A ladder of bounds on the lowest ¹Σ⁺, ³Σ⁺ and ³Π levels of LiHe₂H⁶⁺ (line with spacings R, 2R and R, R = 1.25 bohr)

Two electrons move in the continuum around fixed nuclei: He(1), He(2), Li and H lie on a line in that order, with spacings R, 2R and R, where R = 1.25. In atomic units Ĥ = h₁ + h₂ + 1/r₁₂, with h = −∇²/2 − 2/r_He(1) − 2/r_He(2) − 3/r_Li − 1/r_H. Energies omit the nuclear repulsion, 3/1.25 + 4/1.25 + 6/2.5 + 2/3.75 + 6/3.75 + 2/5 ≈ 10.533. The point group is C∞v, of whose rotations about the z axis only multiples of 45° are used to sort the states. In each of the sectors ¹Σ⁺ (totally symmetric), ³Σ⁺ and ³Π (transforming like x), the levels are E₀ ≤ E₁ ≤ …, with each multiplet counted once. Enclose E₀.

Bounds are rounded outwards (lower ones and ρ down, upper ones up). Percentage gaps come from the printed numbers.

The simplest bound unites the centres. With the hydrogen-like g_A = −∇²/2 − 8/r_A, h = (1/4)g_He(1) + (1/4)g_He(2) + (3/8)g_Li + (1/8)g_H, so dropping the repulsion and filling each g's shells gives at least −64 for singlets (1s²) and −40 for triplets (1s 2s). The states of h below −1.96 are counted by the eigenvalues above 1 of its Birman–Schwinger kernel. Expanding that in 1540 Sturmians, with a bound on the rest, shows that eigenvalue number 16 is at most 0.982, so there are only 15: 7×σ + 3×π + δ. Gaussian orbitals |i⟩ approximate those, and 6×σ + 3×π more, marked °, allow for correlation. Bounds on their residuals prove h ≥ Σ eᵢ|i⟩⟨i| − 1.96(1 − P), where P projects on all 27. These are the main ones used below, with their radius about the centre of charge, their mean inverse distance from each kind of centre (which shows where they sit) and their e:

orbital | √⟨r²⟩ | ⟨1/r_He(1)⟩ | ⟨1/r_He(2)⟩ | ⟨1/r_Li⟩ | ⟨1/r_H⟩ | e
1σ | 1.53 | 0.27 | 0.40 | 3.00 | 0.81 | −6.642
2σ | 1.71 | 1.24 | 1.77 | 0.36 | 0.25 | −5.239
3σ | 2.06 | 1.60 | 1.14 | 0.38 | 0.25 | −4.048
4σ | 2.33 | 0.33 | 0.46 | 0.89 | 1.21 | −3.338
1π | 1.9 | 0.36 | 0.52 | 0.72 | 0.48 | −3.035
5σ | 2.1 | 0.40 | 0.63 | 0.88 | 0.59 | −2.989
2π | 2.2 | 0.56 | 0.65 | 0.51 | 0.38 | −2.749
3π | 2.6 | 0.49 | 0.48 | 0.45 | 0.40 | −2.092
4π° | 2.1 | 0.42 | 0.72 | 0.77 | 0.41 | −1.677

¹Σ⁺ has 13·14/2 (σ⊗σ) + 6·7/2 (π⊗π) + 1·2/2 (δ⊗δ) = 113 configurations. ³Σ⁺ has 13·12/2 (σ⊗σ) + 6·5/2 (π⊗π) = 93 configurations. ³Π has 13·6 (σ⊗π) + 6·1 (π⊗δ) = 84 configurations. Without repulsion a configuration has its bare energy, the sum of its e. A state with an electron outside P is only known to lie above −6.642 − 1.96 = −8.602, a ceiling on every bound from these orbitals. Bazley's projection restores part of the repulsion: by Cauchy–Schwarz, 1/r₁₂ is at least the operator that is (Q r₁₂ Q)⁻¹ on a set Q of configurations and 0 elsewhere, so that replacement lowers every level.

Alone in Q, a configuration is lifted by 1/⟨r₁₂⟩, which is less than its true ⟨1/r₁₂⟩, while the others stay at their bare energies. The lowest few are:

sector | configuration | bare | ⟨r₁₂⟩ | bare + 1/⟨r₁₂⟩ | ⟨1/r₁₂⟩
¹Σ⁺ | (1σ)² | −6.642 − 6.642 = −13.284 | 0.7298 | −11.91 | 1.87
¹Σ⁺ | 1σ 2σ | −6.642 − 5.239 = −11.881 | 2.984 | −11.55 | 0.358
¹Σ⁺ | 1σ 3σ | −6.642 − 4.048 = −10.690 | 3.178 | −10.38 | 0.376
¹Σ⁺ | (2σ)² | −5.239 − 5.239 = −10.478 | 1.115 | −9.58 | 1.20
³Σ⁺ | 1σ 2σ | −6.642 − 5.239 = −11.881 | 2.987 | −11.55 | 0.355
³Σ⁺ | 1σ 3σ | −6.642 − 4.048 = −10.690 | 3.189 | −10.38 | 0.363
³Σ⁺ | 1σ 4σ | −6.642 − 3.338 = −9.980 | 1.601 | −9.36 | 0.764
³Σ⁺ | 1σ 5σ | −6.642 − 2.989 = −9.631 | 1.938 | −9.12 | 0.625
³Π | 1σ 1π | −6.642 − 3.035 = −9.677 | 1.933 | −9.16 | 0.646
³Π | 1σ 2π | −6.642 − 2.749 = −9.391 | 2.715 | −9.02 | 0.476
³Π | 1σ 3π | −6.642 − 2.092 = −8.734 | 2.861 | −8.38 | 0.443
³Π | 1σ 4π° | −6.642 − 1.677 = −8.319 | 2.271 | −7.88 | 0.621

With Q made of all configurations of the lowest orbitals (23 s in all), each sector's first two levels are bounded as follows:

orbitals | size of Q in ¹Σ⁺ | E₀ ≥ | E₁ ≥ | size of Q in ³Σ⁺ | E₀ ≥ | E₁ ≥ | size of Q in ³Π | E₀ ≥ | E₁ ≥
1 | 1 | −11.914 | −11.881 | 0 | −11.881 | −10.690 | 0 | −9.677 | −9.391
2 | 3 | −11.914 | −11.545 | 1 | −11.547 | −10.690 | 0 | −9.677 | −9.391
3 | 6 | −11.913 | −11.534 | 3 | −11.537 | −10.362 | 0 | −9.677 | −9.391
4 | 10 | −11.905 | −11.532 | 6 | −11.535 | −10.355 | 0 | −9.677 | −9.391
7 | 16 | −11.859 | −11.531 | 10 | −11.535 | −10.350 | 5 | −9.391 | −9.157
15 | 35 | −11.850 | −11.530 | 24 | −11.534 | −10.344 | 24 | −9.196 | −8.886
21 | 61 | −11.816 | −11.528 | 46 | −11.533 | −10.342 | 50 | −9.187 | −8.859
27 | 113 | −11.724 | −11.525 | 93 | −11.532 | −10.339 | 84 | −9.186 | −8.851

For a normalized ψ of K symmetrized correlated Gaussians, λ = ⟨Ĥ⟩ is an upper bound and r = (Ĥ − λ)ψ is the residual. If λ < ρ ≤ E₁, then (Ĥ − E₀)(Ĥ − ρ) ≥ 0, which gives Temple's E₀ ≥ λ − ‖r‖²/(ρ − λ). Even with half its kinetic energy, h is certified to stay above −14. So with T the electrons' kinetic energy and any s > 0, Ĥ + c ≥ (T + s)/2 for c = 28 + s/2. Dividing the product by Ĥ + c discounts the residual's short wavelengths, and gives the weighted bound E₀ ≥ λ − μ(ρ + c)/(ρ − λ) for a certified μ ≥ 2⟨r|(T + s)⁻¹|r⟩. Both norms are rounded up far enough to cover the rounding of λ.

¹Σ⁺ has ρ = −11.525, s = 5 and c = 30.5:

K | λ | ‖r‖² | μ | Temple's bound | weighted bound | seconds
4 | −11.485 | 25.6 | 0.135 | no bound | no bound | 0.06
8 | −11.539 | 13.0 | 0.0302 | −940.2 | −52.471 | 0.1
16 | −11.554 | 9.00 | 0.0156 | −321.9 | −21.762 | 0.3
32 | −11.573 | 7.49 | 0.0118 | −167.7 | −16.238 | 0.8
64 | −11.578 | 3.84 | 0.00156 | −84.1 | −12.137 | 2.5
128 | −11.5792 | 1.38 | 0.000156 | −37.1 | −11.6339 | 8.5
256 | −11.57934 | 0.473 | 1.30×10⁻⁵ | −20.29 | −11.58388 | 28

In the last row ρ − λ = 0.05434, so the weighted bound subtracts 1.30×10⁻⁵·18.975/0.05434 ≤ 0.00454.

³Σ⁺ has ρ = −10.339, s = 5 and c = 30.5:

K | λ | ‖r‖² | μ | Temple's bound | weighted bound | seconds
4 | −11.263 | 21.4 | 0.286 | −34.5 | −17.504 | 0.06
8 | −11.450 | 20.2 | 0.150 | −29.7 | −14.173 | 0.1
16 | −11.506 | 10.5 | 0.0291 | −20.51 | −12.009 | 0.3
32 | −11.5194 | 5.87 | 0.00539 | −16.50 | −11.6115 | 0.8
64 | −11.5214 | 2.35 | 0.000590 | −13.51 | −11.5315 | 2.1
128 | −11.521634 | 0.787 | 5.50×10⁻⁵ | −12.188 | −11.522572 | 6.2
256 | −11.5216533 | 0.343 | 5.87×10⁻⁶ | −11.812 | −11.5217534 | 27

In the last row ρ − λ = 1.1826533, so the weighted bound subtracts 5.87×10⁻⁶·20.161/1.1826533 ≤ 0.0001001.

³Π has ρ = −8.851, s = 10 and c = 33 (its Gaussians also reach ³Φ, which Bazley's bound puts above −8.602):

K | λ | ‖r‖² | μ | Temple's bound | weighted bound | seconds
4 | −9.070 | 16.5 | 0.0934 | −84.5 | −19.370 | 0.1
8 | −9.124 | 9.45 | 0.0343 | −43.8 | −12.159 | 0.2
16 | −9.160 | 8.04 | 0.0162 | −35.2 | −10.427 | 0.6
32 | −9.169 | 3.76 | 0.00335 | −21.0 | −9.424 | 1.3
64 | −9.1707 | 1.87 | 0.000674 | −15.02 | −9.2217 | 4.1
128 | −9.1710 | 0.714 | 0.000137 | −11.41 | −9.1814 | 12
256 | −9.17110 | 0.590 | 3.66×10⁻⁵ | −11.02 | −9.17387 | 45

In the last row ρ − λ = 0.32010, so the weighted bound subtracts 3.66×10⁻⁵·24.149/0.32010 ≤ 0.00277.

Here are the lower bounds together. In brackets is each one's gap to the best upper bound, relative to the ionization energy (the ion's ground energy, from a separate trial function, less this level's upper bound: −6.637 + 11.579 = 4.942 for ¹Σ⁺, −6.637 + 11.521 = 4.884 for ³Σ⁺, −6.637 + 9.171 = 2.534 for ³Π).

method | ¹Σ⁺ | ³Σ⁺ | ³Π
united centres | −64 (1061%) | −40 (583%) | −40 (1217%)
bare | −13.284 (34%) | −11.881 (7.4%) | −9.677 (20%)
Bazley, one configuration | −11.914 (6.8%) | −11.547 (0.52%) | −9.391 (8.7%)
Bazley, 27 orbitals | −11.724 (2.9%) | −11.532 (0.21%) | −9.186 (0.59%)
Temple | −20.29 (176%) | −11.812 (5.9%) | −11.02 (73%)
weighted | −11.58388 (0.092%) | −11.5217534 (0.0020%) | −9.17387 (0.11%)
E₀ ∈ | [−11.58388, −11.57934] | [−11.5217534, −11.5216533] | [−9.17387, −9.17110]

³Σ⁺ − ¹Σ⁺ is in [0.0575866, 0.0622267], and the first row whose bound on ³Σ⁺ proves that order is "Bazley, one configuration". ³Π − ¹Σ⁺ is in [2.40547, 2.41278], and the first row whose bound on ³Π proves that order is "bare". Adding at least 10.533 for the centres puts ¹Σ⁺ above −1.051, at least 6.171 above separated ground-state Li⁺ + He²⁺ + He²⁺ + H⁺ (at most −(3 − 5/16)² ≤ −7.222, by a screened 1s² trial function). Adding at least 10.533 for the centres puts ³Σ⁺ above −0.989, at least 5.511 above separated ground-state Li²⁺ + He⁺ + He²⁺ + H⁺ (−9/2 − 2 = −6.5). The lowest triplet is ³Σ⁺, as the same methods give ³Π ≥ −9.17387 and at least −8.602 in every other sector. The last trial functions have these means, which are not bounds (Σ runs over the electrons, and equivalent centres are averaged):

state | kinetic energy | r₁₂ | 1/r₁₂ | Σ1/r_He(1) | Σ1/r_He(2) | Σ1/r_Li | Σ1/r_H
¹Σ⁺ | 6.952 | 1.51 | 1.186 | 0.827 | 1.212 | 4.729 | 1.452
³Σ⁺ | 6.600 | 3.07 | 0.345 | 1.586 | 2.104 | 3.343 | 1.058
³Π | 5.658 | 2.93 | 0.390 | 0.857 | 1.120 | 3.390 | 1.095